LiHe₂⁶⁺ as an isosceles triangle with an apex of 75°, lowest π state: a lower bound from the local energy, built term by term

An electron moves around these fixed nuclei, with positions (x, y, z) in bohr:
  1: charge 3 at (−0.41, 0, 0)
  2: charge 2 at (0.7, 0.85, 0)
  3: charge 2 at (0.7, −0.85, 0)
E is the lowest level that is odd in z. In atomic units, without the constant repulsion between the nuclei, H = −∇²/2 + V, where V is the sum over the nuclei of −(charge)/(distance from the nucleus). The lowest such state is χ = z times a positive function, as it has no nodes beyond those that its symmetry forces. Since ∇²χ = 0, ∇²(χf) = χΔf, where Δf = ∇²f + 2∇χ·∇f/χ.
A variational calculation with many Gaussians gives E ≈ −3.6130 (computed). The task is to prove a lower bound without a basis set.

Terms that are alike share a coefficient, and are written as sums:
  Σ is over all the nuclei
  Σ_A is over nucleus 1
  Σ_B is over nuclei 2 and 3
  Σ_K is over the pairs (1, 2) and (1, 3), 1.4 apart
  Σ_L is over the pair (2, 3), 1.7 apart
  Σ_T is over the triple (1, 2, 3)
Inside a sum, a, b and d are the electron's distances from the first, second and third nucleus. So |∇a| = 1 and Δa = 4/a, and c = ∇a·∇b is the cosine of the angle between the directions to the two nuclei. Also r² = x² + y² + z².

The local energy of φ = χ exp(−S) is
  W = Hφ/φ = V + ΔS/2 − |∇S|²/2.
For any state ψ of this symmetry, integration by parts gives ⟨ψ|H − W|ψ⟩ = ∫|∇ψ − ψ∇φ/φ|²/2 ≥ 0, so E ≥ inf W (Barta's inequality). Here S must be finite inside the region. It may have cusps, but no kink across a surface, which would add a delta function to W. W is concave in the coefficients of S, so optimizing them is a convex problem with one constraint for each configuration, and only a few constraints are active. Adding a multiple of f to S changes W at the rate Δf/2 − ∇S·∇f. It can raise the best bound by at most its coefficient times the sum of these rates, weighted by the active constraints' Lagrange multipliers. Limits are for ε → 0⁺. Where W diverges, the constraint is that its leading coefficient is not negative, and the rates are those of that coefficient. The rates use the printed coefficients. Multipliers and optimized values are only computed. The multipliers add up to 1, apart from those where W diverges, and negligible ones are left out. “Proved” means that W ≥ the bound was verified for all configurations by interval arithmetic on boxes, with 1/r as a coordinate far away, and with each pole bounded through its coefficient. Proved bounds are rounded down, and the gaps and their percentages come from the bounds and E as printed.

Start with S = α Σ_A(a) + β Σ_B(a), a product of orbitals on all the nuclei. W's poles at the nuclei must not be negative, so α ≥ 3/2 and β ≥ 1. But far away all the ∇a are parallel, so |∇S|² tends to at least 49/4, and the best bound is only −49/8. S needs each cusp only near its own nucleus.

Each new term comes from a scan of simple ones, with additive constants sized from the variational calculation. Every candidate in turn is added, with all the coefficients roughly optimized, and one is picked by how close its bound comes to the computed E, with a penalty for a long formula. The other candidates shown are sampled afterwards, favouring those that gain, but leaving out any that beat it or nearly tie. Pairs of the candidates shown are tried too, though some may be skipped. A pair is kept only if it looks clearly better than those tried that include the term picked and have no tiny coefficient. The search also tries dropping a term that it added earlier, or changing any additive constant in it. These tries are reported only when they are adopted.

Round 1. About 200 candidates are tried for a term γf, including these:
  f = y²/√(0.3 + r²), Δf = −9y²/((0.3 + r²)√(0.3 + r²)) + 3r²y²/((0.3 + r²)²√(0.3 + r²)) + 2/√(0.3 + r²).
  f = Σ_L(ab/(1 + a + b)), Δf = Σ_L(4a/(b(1 + a + b)) + 4b/(a(1 + a + b)) + 2c/(1 + a + b) − 2a(3 + c)/(1 + a + b)² − 2b(3 + c)/(1 + a + b)² + 4ab(1 + c)/(1 + a + b)³).
  f = ln(2 Σ_A(exp(−0.8a)) + Σ_B(exp(−0.8a))).
  f = z²/(1 + r²)², Δf = 6/(1 + r²)² − 36z²/(1 + r²)³ + 24r²z²/(1 + r²)⁴.
  f = Σ_K(1/(a + b)), Δf = Σ_K(−4/(a(a + b)²) − 4/(b(a + b)²) + 4(1 + c)/(a + b)³).
With all the coefficients optimized again:
  f | best γ | bound
  y²/√(0.3 + r²) | no gain (meaning under about 1% of what is left to gain)
  Σ_L(ab/(1 + a + b)) | 2.0 | −4.45
  ln(2 Σ_A(exp(−0.8a)) + Σ_B(exp(−0.8a))) | −2.1 | −3.69
  z²/(1 + r²)² | no gain
  Σ_K(1/(a + b)) | −0.14 | −5.43
Keep ln(2 Σ_A(exp(−0.8a)) + Σ_B(exp(−0.8a))), so that S = α Σ_A(a) + β Σ_B(a) + γ ln(2 Σ_A(exp(−0.8a)) + Σ_B(exp(−0.8a))).
With γ = −2.07, β = 0.19 and α = 0.34, E ≥ −3.688 is proved, which leaves a gap of 0.075 to the computed E.
At the optimum, the active constraints are:
  (1) (0.3, 0, 1), 1.2 from nucleus 1: multiplier 0.78
  (2) (−1.03, 0, 0), 0.62 from nucleus 1: multiplier 0.16
  (3) (0.9, 1.3, 0), 0.49 from nucleus 2: multiplier 0.06

Round 2. About 180 candidates are tried for a term δf, including these:
  f = x²/(3 + r²)², Δf = 2/(3 + r²)² − 36x²/(3 + r²)³ + 24r²x²/(3 + r²)⁴.
  f = Σ_L(1/(a + b)), Δf = Σ_L(−4/(a(a + b)²) − 4/(b(a + b)²) + 4(1 + c)/(a + b)³).
  f = Σ_K((a − b)²), Δf = Σ_K(20 − 8a/b − 8b/a − 4c).
  f = Σ_K(ln(a + b)), Δf = Σ_K(4/(a(a + b)) + 4/(b(a + b)) − 2(1 + c)/(a + b)²).
With all the coefficients optimized again:
  f | rates at (1), (2), (3) | weighted sum | best δ | bound
  x²/(3 + r²)² | 0.037, −0.31, −0.024 | −0.022 | no gain
  Σ_L(1/(a + b)) | 0.059, 0.19, 0.13 | 0.084 | 0.14 | −3.676
  Σ_K((a − b)²) | 2.48, −9.81, −7.27 | −0.071 | no gain
  Σ_K(ln(a + b)) | −0.31, −0.65, −0.76 | −0.39 | −0.12 | −3.639
Keep Σ_K(ln(a + b)), so that S = α Σ_A(a) + β Σ_B(a) + γ ln(2 Σ_A(exp(−0.8a)) + Σ_B(exp(−0.8a))) + δ Σ_K(ln(a + b)).
With δ = −0.117, γ = −2.11, β = 0.236 and α = 0.398, E ≥ −3.64 is proved, which leaves a gap of 0.027.
At the optimum, the active constraints are:
  (1) (0.1, 0, 1.1), 1.2 from nucleus 1: multiplier 0.6
  (2) (1, 1.6, 0), 0.81 from nucleus 2: multiplier 0.2
  (3) (0.1, 0, 0), 0.51 from nucleus 1: multiplier 0.11
  (4) (−1.1, 0, 0), 0.69 from nucleus 1: multiplier 0.09

Round 3. About 170 candidates are tried for a term ηf, including these:
  f = Σ_L(ab/(0.3 + a + b)), Δf = Σ_L(4a/(b(0.3 + a + b)) + 4b/(a(0.3 + a + b)) + 2c/(0.3 + a + b) − 2a(3 + c)/(0.3 + a + b)² − 2b(3 + c)/(0.3 + a + b)² + 4ab(1 + c)/(0.3 + a + b)³).
  f = Σ_L(ln(1 + (a − b)²)), Δf = Σ_L(8(a − b)/(a(1 + (a − b)²)) − 8(a − b)/(b(1 + (a − b)²)) + 4(1 − c)/(1 + (a − b)²) + 8(a − b)²(c − 1)/(1 + (a − b)²)²).
  f = Σ_A(1/(3 + a²)), Δf = Σ_A(8a²/(3 + a²)³ − 10/(3 + a²)²).
  f = Σ_K(ln(3 + (a − b)²)), Δf = Σ_K(8(a − b)/(a(3 + (a − b)²)) − 8(a − b)/(b(3 + (a − b)²)) + 4(1 − c)/(3 + (a − b)²) + 8(a − b)²(c − 1)/(3 + (a − b)²)²).
One more from the sample is left out, because its weighted sum of rates is unreliable.
With all the coefficients optimized again:
  f | rates at (1), (2), (3), (4) | weighted sum | best η | bound
  Σ_L(ab/(0.3 + a + b)) | −0.13, −0.099, 0.87, −0.58 | −0.054 | −0.066 | −3.6379
  Σ_L(ln(1 + (a − b)²)) | 1.3, −1.4, 2.7, 0.73 | 0.86 | 0.0061 | −3.6355
  Σ_A(1/(3 + a²)) | 0.0357, 0.126, −0.373, −0.105 | −0.0039 | no gain
  Σ_K(ln(3 + (a − b)²)) | 0.65, −0.72, 1.0, −1.8 | 0.19 | 0.028 | −3.6341
Keep Σ_K(ln(3 + (a − b)²)), so that S = α Σ_A(a) + β Σ_B(a) + γ ln(2 Σ_A(exp(−0.8a)) + Σ_B(exp(−0.8a))) + δ Σ_K(ln(a + b)) + η Σ_K(ln(3 + (a − b)²)).
With η = 0.03, δ = −0.12, γ = −2.23, β = 0.2065 and α = 0.364, E ≥ −3.635 is proved, which leaves a gap of 0.022.
At the optimum, the active constraints are:
  (1) (0.7, 0, 1.1), 1.4 from nuclei 2 and 3: multiplier 0.66
  (2) (−1.1, 0, 0), 0.69 from nucleus 1: multiplier 0.17
  (3) (0.06, 0, 0), 0.47 from nucleus 1: multiplier 0.1
  (4) (1, 1.5, 0), 0.72 from nucleus 2: multiplier 0.07

Round 4. About 170 candidates are tried for a term ζf, including these:
  f = Σ_A(ln(3 + a²)), Δf = Σ_A(10/(3 + a²) − 4a²/(3 + a²)²).
  f = 1/Σ(1/(0.5 + a)), for which, with m for the sum, ∇m = Σ((−1/(0.5 + a)²)∇a), Δm = Σ(2/(0.5 + a)³ − 4/(a(0.5 + a)²)) and Δf = 2|∇m|²/m³ − Δm/m².
  f = Σ_L(ln(a + b)), Δf = Σ_L(4/(a(a + b)) + 4/(b(a + b)) − 2(1 + c)/(a + b)²).
  f = x/√(1 + r²), Δf = 3r²x/((1 + r²)²√(1 + r²)) − 7x/((1 + r²)√(1 + r²)).
  f = (x³ − 3xy²)/(1 + r²)³, Δf = −66x³/(1 + r²)⁴ + 198xy²/(1 + r²)⁴ + 48r²x³/(1 + r²)⁵ − 144r²xy²/(1 + r²)⁵.
  f = Σ_K((a − b)²).
  f = Σ_K(1/(a + b)).
With all the coefficients optimized again:
  f | rates at (1), (2), (3), (4) | weighted sum | best ζ | bound
  Σ_A(ln(3 + a²)) | −0.30, 0.45, 1.3, −0.77 | −0.045 | −0.038 | −3.6333
  1/Σ(1/(0.5 + a)) | −0.115, −0.0164, 0.783, −0.0664 | −0.0050 | no gain
  Σ_L(ln(a + b)) | −0.15, −0.64, 2.0, −0.50 | −0.043 | −0.017 | −3.6335
  x/√(1 + r²) | −0.49, 1.6, −0.91, −0.34 | −0.17 | −0.040 | −3.6297
  (x³ − 3xy²)/(1 + r²)³ | −0.077, 1.0, −0.015, 0.11 | 0.13 | 0.0054 | −3.6334
  Σ_K((a − b)²) | 1.4, −8.3, 3.5, −4.2 | −0.43 | −0.0028 | −3.6330
  Σ_K(1/(a + b)) | 0.37, 0.53, −4.5, 0.47 | −0.083 | −0.071 | −3.6288
Keep Σ_K(1/(a + b)), so that S = α Σ_A(a) + β Σ_B(a) + γ ln(2 Σ_A(exp(−0.8a)) + Σ_B(exp(−0.8a))) + δ Σ_K(ln(a + b)) + η Σ_K(ln(3 + (a − b)²)) + ζ Σ_K(1/(a + b)).
With ζ = −0.07, η = 0.034, δ = −0.183, γ = −2.26, β = 0.214 and α = 0.377, E ≥ −3.6295 is proved, which leaves a gap of 0.017.
At the optimum, the active constraints are:
  (1) (1, 0, 1.2), 1.5 from nuclei 2 and 3: multiplier 0.43
  (2) (−0.01, 0, 0.67), 0.78 from nucleus 1: multiplier 0.21
  (3) (1.1, 1.7, 0), 0.94 from nucleus 2: multiplier 0.13
  (4) (0.07, 0, 0.39), 0.62 from nucleus 1: multiplier 0.12
  (5) (−1.04, 0, 0), 0.63 from nucleus 1: multiplier 0.11

Round 5. About 160 candidates are tried for a term κf, including these:
  f = Σ_T(1/(a + b + d)).
  f = x/√(1 + r²).
  f = z²/(0.3 + r²), Δf = 6/(0.3 + r²) − 18z²/(0.3 + r²)² + 8r²z²/(0.3 + r²)³.
  f = x/√(0.3 + r²), Δf = 3r²x/((0.3 + r²)²√(0.3 + r²)) − 7x/((0.3 + r²)√(0.3 + r²)).
With all the coefficients optimized again:
  f | rates at (1), (2), (3), (4), (5) | weighted sum | best κ | bound
  Σ_T(1/(a + b + d)) | 0.120, −0.126, 0.139, −0.575, 0.143 | −0.010 | no gain
  x/√(1 + r²) | −0.46, −0.074, −0.27, −0.56, 1.7 | −0.13 | −0.068 | −3.6231
  z²/(0.3 + r²) | −0.27, −2.5, 0.68, −0.26, 2.2 | −0.34 | −0.0014 | −3.6285
  x/√(0.3 + r²) | −0.43, −0.096, −0.22, −1.2, 1.9 | −0.17 | −0.025 | −3.6280
Keep x/√(1 + r²), so that S = α Σ_A(a) + β Σ_B(a) + γ ln(2 Σ_A(exp(−0.8a)) + Σ_B(exp(−0.8a))) + δ Σ_K(ln(a + b)) + η Σ_K(ln(3 + (a − b)²)) + ζ Σ_K(1/(a + b)) + κx/√(1 + r²).
With κ = −0.068, ζ = −0.1, η = 0.04, δ = −0.232, γ = −2.325, β = 0.1816 and α = 0.4282, E ≥ −3.6234 is proved, which leaves a gap of 0.010.
At the optimum, the active constraints are:
  (1) (−0.29, 0, 0.88), 0.89 from nucleus 1: multiplier 0.49
  (2) (1.8, 0, 1.1), 1.8 from nuclei 2 and 3: multiplier 0.22
  (3) (0.5, 1.6, 0), 0.78 from nucleus 2: multiplier 0.14
  (4) (0.2, 0, 0.3), 0.68 from nucleus 1: multiplier 0.1
  (5) (0.17, 0.96, 0), 0.54 from nucleus 2: multiplier 0.05

Round 6. About 150 candidates are tried for a term νf, including these:
  f = x/√(0.3 + r²).
  f = ln(1 + r²), Δf = 10/(1 + r²) − 4r²/(1 + r²)².
  f = z²/(1 + r²)².
  f = ln(0.03 Σ_A(exp(−0.8a)) + Σ_B(exp(−0.8a))).
  f = Σ_K(1/(a² + b²)), Δf = Σ_K(−20/(a² + b²)² + 8a²/(a² + b²)³ + 8b²/(a² + b²)³ + 16abc/(a² + b²)³).
  f = Σ_T(abd/(a + b + d)³).
With all the coefficients optimized again:
  f | rates at (1), (2), (3), (4), (5) | weighted sum | best ν | bound
  x/√(0.3 + r²) | 0.54, −0.37, 0.020, −2.8, 0.17 | −0.086 | −0.0020 | −3.6230
  ln(1 + r²) | 0.24, −1.1, −1.0, 3.6, 0.63 | 0.13 | 0.041 | −3.6191
  z²/(1 + r²)² | −0.74, 0.081, 0.21, 1.0, 0.79 | −0.18 | −0.0046 | −3.6228
  ln(0.03 Σ_A(exp(−0.8a)) + Σ_B(exp(−0.8a))) | 0.146, 0.738, −0.0526, −1.36, −1.65 | 0.0080 | no gain
  Σ_K(1/(a² + b²)) | 0.58, 0.35, 0.61, −5.1, −1.4 | −0.13 | −0.0071 | −3.6225
  Σ_T(abd/(a + b + d)³) | −0.0096, −0.0025, 0.0042, −0.050, 0.050 | −0.0072 | −0.35 | −3.6216
Keep ln(1 + r²), so that S = α Σ_A(a) + β Σ_B(a) + γ ln(2 Σ_A(exp(−0.8a)) + Σ_B(exp(−0.8a))) + δ Σ_K(ln(a + b)) + η Σ_K(ln(3 + (a − b)²)) + ζ Σ_K(1/(a + b)) + κx/√(1 + r²) + ν ln(1 + r²).
With ν = 0.04, κ = −0.044, ζ = −0.14, η = 0.028, δ = −0.276, γ = −2.29, β = 0.204 and α = 0.4125, E ≥ −3.6195 is proved, which leaves a gap of 0.0065.

In all, S = 0.4125 Σ_A(a) + 0.204 Σ_B(a) − 2.29 ln(2 Σ_A(exp(−0.8a)) + Σ_B(exp(−0.8a))) − 0.276 Σ_K(ln(a + b)) + 0.028 Σ_K(ln(3 + (a − b)²)) − 0.14 Σ_K(1/(a + b)) − 0.044x/√(1 + r²) + 0.04 ln(1 + r²)
gives E ≥ −3.6195. The gap is 0.18% of the binding energy, −E.